A parabolic quantum dot with Dresselhaus coupling in a magnetic field

An electron in the continuum plane has H = ½π² + ½r² + 0.75(σ_xπ_x − σ_yπ_y) + σ_z, with π = p + 0.75(−y, x) for a field B = 1.5, Pauli matrices σ and ħ = m = e = 1. Enclose E, the second level with J = L_z − σ_z/2 = −3/2.

Bounds, including intermediate ones, are rounded outwards (lower ones down, upper ones up). Relative gaps and percentages come from the printed numbers.

The Fock–Darwin frequencies are Ω = √(1 + 0.5625) = 1.25 and Ω ± B/2 = 2 and 0.5. With n₊ and n₋ circular quanta, L_z = n₊ − n₋ and the energy is 1.25 + 2n₊ + ½n₋ + σ_z. The coupling raises n₊ while turning ↓ to ↑, with the squared element (0.75·2)²(n₊ + 1)/1.25 = 1.8(n₊ + 1), and raises n₋ while turning ↑ to ↓, with 0.1125(n₋ + 1). The sector is a chain with energies aᵢ and bonds bᵢ from i to i + 1:
i | n₊, n₋, spin | aᵢ | bᵢ²
0 | 0, 1, ↑ | 2.75 | 0.225
1 | 0, 2, ↓ | 1.25 | 1.8
2 | 1, 2, ↑ | 5.25 | 0.3375
3 | 1, 3, ↓ | 3.75 | 3.6
4 | 2, 3, ↑ | 7.75 | 0.45
5 | 2, 4, ↓ | 6.25 | 5.4
6 | 3, 4, ↑ | 10.25 | 0.5625
7 | 3, 5, ↓ | 8.75 | 7.2
8 | 4, 5, ↑ | 12.75 | 0.675
9 | 4, 6, ↓ | 11.25 | 9

Cutting the chain gives upper bounds. For lower bounds, Cauchy–Schwarz trades each bond b of the tail for shifts −w and −b²/w of its two sites. If the tail then stays above ε, there are at most as many levels below ε as negative pivots dᵢ = aᵢ − ε − bᵢ²/dᵢ₊₁.

Keep 4 sites, with w alternating between 0.76 and 0.17 from b₃ on. Site 4 becomes 7.75 − 0.17 − 3.6/0.76 ≥ 2.843, and site 5 becomes 6.25 − 0.76 − 0.45/0.17 ≥ 2.842. Every two sites these rise by 0.13 and 1.8. At ε = 2.802:
  d₃ = 0.948 − 0.76 ≈ 0.188
  d₂ = 2.448 − 0.3375/0.188 ≈ 0.65279
  d₁ = −1.552 − 1.8/0.65279 ≈ −4.3094
  d₀ = −0.052 + 0.225/4.3094 ≈ 0.00021
With one negative pivot, E ≥ 2.802. The plain cut at ε = 2.841 has
  d₃ = 0.909
  d₂ = 2.409 − 0.3375/0.909 ≈ 2.03771
  d₁ = −1.591 − 1.8/2.03771 ≈ −2.47434
  d₀ = −0.091 + 0.225/2.47434 ≈ −0.000067
With two negative pivots, E ≤ 2.841.

Keep 8 sites, with w alternating between 0.74 and 0.088 from b₇ on. Site 8 becomes 12.75 − 0.088 − 7.2/0.74 ≥ 2.9322702, and site 9 becomes 11.25 − 0.74 − 0.675/0.088 ≥ 2.8395454. Every two sites these rise by 0.068 and 1.2. At ε = 2.8042177:
  d₇ = 5.9457823 − 0.74 ≈ 5.205782
  d₆ = 7.4457823 − 0.5625/5.205782 ≈ 7.3377294
  d₅ = 3.4457823 − 5.4/7.3377294 ≈ 2.70985982
  d₄ = 4.9457823 − 0.45/2.70985982 ≈ 4.7797220497
  d₃ = 0.9457823 − 3.6/4.7797220497 ≈ 0.1926004282
  d₂ = 2.4457823 − 0.3375/0.1926004282 ≈ 0.693449747
  d₁ = −1.5542177 − 1.8/0.693449747 ≈ −4.14993571
  d₀ = −0.0542177 + 0.225/4.14993571 ≈ 0.0000000074
With one negative pivot, E ≥ 2.8042177. The plain cut at ε = 2.8042214 has
  d₇ = 5.9457786
  d₆ = 7.4457786 − 0.5625/5.94578 ≈ 7.351174
  d₅ = 3.4457786 − 5.4/7.351174 ≈ 2.711202
  d₄ = 4.9457786 − 0.45/2.711202 ≈ 4.7798006
  d₃ = 0.9457786 − 3.6/4.7798006 ≈ 0.1926091
  d₂ = 2.4457786 − 0.3375/0.1926091 ≈ 0.693525
  d₁ = −1.5542214 − 1.8/0.693525 ≈ −4.149658
  d₀ = −0.0542214 + 0.225/4.149658 ≈ −0.000000064
With two negative pivots, E ≤ 2.8042214.

In exact arithmetic, with gaps relative to the oscillator energy 1.25:
sites | first w | lower | upper | relative gap | seconds
2 | 0.9 | 2.43 | 2.89 | 0.37 | 0.04
3 | 1.2 | 2.54 | 2.85 | 0.25 | 0.03
4 | 0.76 | 2.802 | 2.841 | 0.031 | 0.04
5 | 0.17 | 2.8040 | 2.8107 | 0.0054 | 0.04
6 | 0.74 | 2.8042 | 2.8058 | 0.0013 | 0.04
8 | 0.74 | 2.8042177 | 2.8042214 | 3.0e-6 | 0.04
10 | 0.73 | 2.8042177591 | 2.8042177623 | 2.6e-9 | 0.05

The eigenstate's weights on sites 0 to 7 are about 0.6322, 0.0083, 0.0309, 0.2813, 0.0443, 0.0027, 2.7e-4 and 5.6e-6 (uncertified). They give ⟨σ_z⟩ ≈ 0.415. Second-order perturbation theory from site 0 gives 2.75 + 0.225/1.5 ≈ 2.9000, which is above the best upper bound by 7.7% of 1.25.

The lowest level at six values of J:
J | without the coupling | lower | upper
3/2 | 2.25 | 1.48700 | 1.48701
1/2 | 0.25 | −0.16235 | −0.16234
−1/2 | 0.75 | 0.28155 | 0.28156
−3/2 | 1.25 | 0.72837 | 0.72838
−5/2 | 1.75 | 1.17769 | 1.17770
−7/2 | 2.25 | 1.62918 | 1.62919
Of these, J = 1/2 is the lowest.